Sums of squares for a spin-½ chain with XYY, XZ and YY terms

Each site n ∈ ℤ has a spin ½, with Pauli matrices Xₙ, Yₙ, Zₙ, and

H = Σₙ [−XₙYₙ₊₁Yₙ₊₂ − 2 XₙZₙ₊₁ + 2 YₙYₙ₊₁].

Bound the ground-state energy per site, e, by writing H as a constant plus squares.

Bounds are rounded outwards (lower ones down, upper ones up), but values after ≈ are rounded to the nearest. Gaps come from the printed numbers.

Term by term, e ≥ −5. Anticommuting terms do better: (−2X₁Z₂ − X₂Y₃Y₄ + 2Y₂Y₃)² = 9, so e ≥ −3.

A square A†A has a nonnegative mean, and a Pauli string's lies in [−1, 1]. Write ≃ for equality once summed over translates.
A = 12 + 8Y₂Y₃ − 8X₃Z₄ − X₁Y₂Y₃ − 2X₂Y₃Y₄ − 2X₃Y₄Y₅ has A†A = 281 − 16X₁ + 192Y₂Y₃ − 192X₃Z₄ − 24X₁Y₂Y₃ − 48X₂Y₃Y₄ + 32X₂Z₃X₄ − 48X₃Y₄Y₅ ≃ 281 − 16X₁ − 192X₁Z₂ + 192Y₁Y₂ − 120X₁Y₂Y₃ + 32X₁Z₂X₃.
B = 10 + X₃ − 7X₁Z₂ + 7Y₂Y₃ − X₁Y₂Y₃ − 2X₂Y₃Y₄ has B†B = 204 − 14X₁ + 20X₃ − 140X₁Z₂ + 140Y₂Y₃ − 20X₁Y₂Y₃ − 14X₁Z₂X₃ − 40X₂Y₃Y₄ ≃ 204 + 6X₁ − 140X₁Z₂ + 140Y₁Y₂ − 60X₁Y₂Y₃ − 14X₁Z₂X₃.
The summand of H is then ≃ (1/264) A†A + (1/110) B†B − 3853/1320 + (1/165) X₁ + (1/165) X₁Z₂X₃, so e ≥ −3853/1320 − 1/165 − 1/165 = −3869/1320 ≈ −2.9311.

Matrix-product states of bond dimension χ give e ≤ −2.389 (χ = 2), −2.520 (χ = 4), −2.545 (χ = 8) and −2.546 (χ = 16 to 32). From its unrounded means, the best has ⟨A†A⟩ = 35.6 and ⟨B†B⟩ = 26.24. With their weights these contribute 0.135 + 0.239 = 0.374 to its excess of about 0.385 over −3869/1320, and the leftover strings the rest. The best product state found has −2.137, which puts the correlation energy at about 0.409. Gaps to −2.546 below are fractions of that.

A semidefinite program finds the best squares built from all strings, of limited length, in a window of sites, with leftover terms of H bounded by their size:

most factors | most sites spanned | window | strings | e ≥ | gap | time
1 | 1 | 4 | 13 | −5 | 600% | 0.01 s
1 | 1 | 12 | 37 | −5 | 600% | 0.02 s
2 | 2 | 4 | 40 | −2.814 | 66% | 0.03 s
2 | 2 | 10 | 112 | −2.661 | 28% | 0.4 s
2 | 3 | 6 | 100 | −2.654 | 26% | 0.3 s
3 | 3 | 4 | 112 | −2.814 | 66% | 0.2 s
3 | 3 | 6 | 208 | −2.629 | 20% | 3 s
2 | 3 | 10 | 184 | −2.614 | 17% | 3 s

So −2.614 ≤ e ≤ −2.546. The lower bound comes from the row (2, 3, 10), by a separate certificate that is not printed. The row (2, 3, 6) falls from −2.654 to −2.677 when the squares may not use Zₙ anywhere, −2.675 without Xₙ, −2.665 without Yₙ, −2.664 without XₙYₙ₊₁, −2.660 without YₙZₙ₊₁, −2.659 without YₙYₙ₊₁, −2.656 without XₙZₙ₊₁ and −2.656 without the identity. Other strings, which it uses no more than these, were not tested.

uncertified mean | best row's optimum | trial state
XₙYₙ₊₁Yₙ₊₂ | 0.153 | 0.149
XₙZₙ₊₁ | 0.454 | 0.416
YₙYₙ₊₁ | −0.776 | −0.783
Xₙ | −0.116 | −0.134
XₙZₙ₊₁Xₙ₊₂ | 0.027 | 0.014